Nine neutrons in the 0k17/2 shell with J = 0 and J = 16 pairing: bounds on the lowest I = 1/2 level

Nine neutrons occupy one j = 17/2 orbit, a finite basis of 18 states. In MeV,
H = −n₀ − n₁₆,
where n_J counts the pairs of angular momentum J = 0, 2, …, 16. Bound E, the lowest of the eleven levels with total spin I = 1/2.

Bounds are rounded outwards (lower ones down, upper ones up), and the certificate's collected terms down. Gaps and percentages come from the printed numbers.

⟨H⟩ depends only on the mean n_J ≥ 0, so minimizing it under any conditions that every state obeys bounds E from below. There are 9·8/2 = 36 pairs, so E ≥ 36·(−1) = −36. Written as a sum over pairs, I² fixes X = 6 n₂ + 20 n₄ + 42 n₆ + 72 n₈ + 110 n₁₀ + 156 n₁₂ + 210 n₁₄ + 272 n₁₆ at I(I + 1) + 9·7·j(j + 1) = 3/4 + 20349/4 = 5088. These sum rules still give −36.00, at n₀ = 294/17 and n₁₆ = 318/17.

The square of the rank-k multipole operator (k = 2, …, 17) can't be negative. Recoupled into pairs, it is G_k = 9 + 2 Σ R_k(J) n_J ≥ 0, with R_k(J) = −18{17/2 17/2 J; 17/2 17/2 k} (a 6j symbol). With v particles unpaired (the seniority), the quasi-spin Casimir gives n₀ = (9 − v)(11 − v)/36. The levels divide into 3 with v = 5, 5 with v = 7 and 3 with v = 9, so n₀ ≤ 2/3.

Of these 17 inequalities the minimum violates nine. Each step imposes the violated one that raises the bound most. Only the closest runners-up are named, and bounds come from the unrounded minima.
1. Imposing n₀ ≤ 2/3 gives E ≥ −19.00, at n₀ = 2/3, n₂ ≈ 17.00 and n₁₆ ≈ 18.33. In its place, G₁₇ (which was −26) would give −19.03, G₅ (which was −43) would give −19.90 and G₃ (which was −33) would give −22.15.
2. G₃ = 9 − (9044 n₀ + 7091 n₂ + 3241 n₄ − 994 n₆ − 3766 n₈ − 3595 n₁₀ − 329 n₁₂ + 3640 n₁₄ + 1904 n₁₆)/4522 is −26.7 there. Imposing G₃ ≥ 0 gives E ≥ −16.86, at n₀ = 2/3, n₄ ≈ 5.40, n₆ ≈ 13.74 and n₁₆ ≈ 16.19. In its place, G₁₇ (which was −17) would give −17.20, G₅ (which was −26) would give −17.90 and G₇ (which was −5.2) would give −18.76.
3. G₄ = 9 + (14212 n₀ + 9229 n₂ + 763 n₄ − 5474 n₆ − 5126 n₈ + 935 n₁₀ + 5489 n₁₂ + 440 n₁₄ − 6256 n₁₆)/7106 is −13.9 there. Imposing G₄ ≥ 0 gives E ≥ −15.48, at n₀ = 2/3, n₂ ≈ 7.68, n₈ ≈ 10.50, n₁₀ ≈ 2.34 and n₁₆ ≈ 14.81. In its place, G₆ (which was −12) would give −16.45.
4. G₅ ≈ 9 − 2 n₀ − 0.983 n₂ + 0.4206 n₄ + 0.8345 n₆ + 0.0042 n₈ − 0.7209 n₁₀ − 0.0181 n₁₂ + 0.707 n₁₄ − 0.9303 n₁₆ is −15.3 there. Imposing G₅ ≥ 0 gives E ≥ −13.92, at n₀ = 2/3, n₄ ≈ 9.25, n₆ ≈ 4.52, n₁₀ ≈ 4.07, n₁₂ ≈ 4.25 and n₁₆ ≈ 13.24. In its place, G₁₇ (which was −3.7) would give −14.74.
5. G₆ ≈ 9 + 2 n₀ + 0.6347 n₂ − 0.7703 n₄ − 0.4437 n₆ + 0.6201 n₈ + 0.2212 n₁₀ − 0.6705 n₁₂ + 0.518 n₁₄ − 0.7248 n₁₆ is −10.3 there. Imposing G₆ ≥ 0 gives E ≥ −12.93, at n₀ = 2/3, n₂ ≈ 4.294, n₆ ≈ 8.445, n₈ ≈ 3.749, n₁₂ ≈ 5.186, n₁₄ ≈ 1.401 and n₁₆ ≈ 12.259. In its place, G₁₆ (which was −1.2) would give −13.86.
6. G₇ ≈ 9 − 2 n₀ − 0.2706 n₂ + 0.8762 n₄ − 0.1587 n₆ − 0.5775 n₈ + 0.556 n₁₀ − 0.1241 n₁₂ − 0.1484 n₁₄ − 0.4522 n₁₆ is −3.40 there. Imposing G₇ ≥ 0 gives E ≥ −12.77, at n₀ = 2/3, n₂ ≈ 2.81, n₄ ≈ 3.96, n₆ ≈ 4.12, n₈ ≈ 5.90, n₁₂ ≈ 4.60, n₁₄ ≈ 1.84 and n₁₆ ≈ 12.09. In its place, G₁₇ (which was −0.15) would give −12.87.
Now all 17 hold. For a certificate, subtract the conditions with rounded multipliers, collect terms, and give all 36 pairs the lowest coefficient:
H ≥ H − 0.9949 (2/3 − n₀) − 0.1658 G₃ − 0.2925 G₄ − 0.2942 G₅ − 0.174 G₆ − 0.04871 G₇ + 0.001214 (X − 5088)
≥ −15.6170 + 0.0793 n₀ + 0.0793 n₂ + 0.0793 n₄ + 0.0793 n₆ + 0.0793 n₈ + 0.1097 n₁₀ + 0.0794 n₁₂ + 0.0794 n₁₄ + 0.0793 n₁₆
≥ −15.6170 + 36·0.0793 ≥ −12.77.
Leaving out one group at a time, the linear program falls to −18.79 without the odd-rank G_k, to −16.82 without the even-rank G_k and to −14.54 without seniority.

Trial states in this sector bound E from above. One of greatest G₂, with n_J ≈ 0.20, 2.30, 2.31, 5.26, 3.81, 4.20, 3.88, 5.69, 8.35, gives E ≤ −8.54. The best I = 1/2 vector in 1,667 determinants (0.6 s), with n_J ≈ 0.48, 1.64, 2.55, 5.21, 3.34, 5.01, 4.35, 5.00, 8.41, gives E ≤ −8.88. The best vector's excess of 3.89 MeV over −12.77 comes from the certificate's terms (multiplier times value in the unrounded state), led by 0.2942·3.88 for G₅ (29%), 0.2925·2.87 for G₄ (22%), 0.1658·4.30 for G₃ (18%), 0.174·3.49 for G₆ (16%) and 0.04871·4.78 for G₇ (6%).

For O of the form a†a†a† (T1) or a†a†a (T2), the three-body terms of O†O + OO† ≥ 0 cancel, which leaves 46 matrix conditions on the n_J, of size ≤ 9. Step 6 violates 29, above all T2 at rank 11/2. That one implies 12 n₀ + 14 n₂ + 13 n₄ + 11 n₆ + 19 n₈ + 14 n₁₀ + 4 n₁₂ + 83 n₁₄ − 69 n₁₆ ≥ 0, where step 6 has −407, and this cut alone gives −11.31. With all 46, a minimum (uncertified) has n_J ≈ 0.67, 2.05, 3.86, 3.90, 3.99, 3.36, 4.01, 4.84, 9.32.
conditions | E ≥ | gap | time
sum rules | −36.00 | 3082% | <1 ms
linear program | −12.77 | 442% | 3 ms
+ T1 | −10.19 | 149% | 20 ms
+ T2 | −9.99 | 126% | 70 ms
Gaps to the upper bound are shares of the 0.88 MeV of binding below −8.00, the mean energy of all states. So −9.99 ≤ E ≤ −8.88 MeV, with the lower bound from the T2 row, whose own certificate isn't printed.

Adding ⟨H⟩ ≤ −8.88 and extremizing each n_J encloses its mean in the true lowest state.
J | linear program | + T1, T2
0 | 0.00 to 0.67 | 0.00 to 0.67
2 | 0.00 to 5.69 | 0.45 to 3.99
4 | 0.00 to 8.46 | 1.36 to 5.85
6 | 0.00 to 10.71 | 1.61 to 6.81
8 | 0.00 to 11.98 | 2.24 to 7.96
10 | 0.00 to 11.95 | 2.25 to 7.48
12 | 0.00 to 12.38 | 2.87 to 7.33
14 | 0.00 to 8.84 | 3.70 to 6.64
16 | 8.21 to 12.10 | 8.21 to 9.33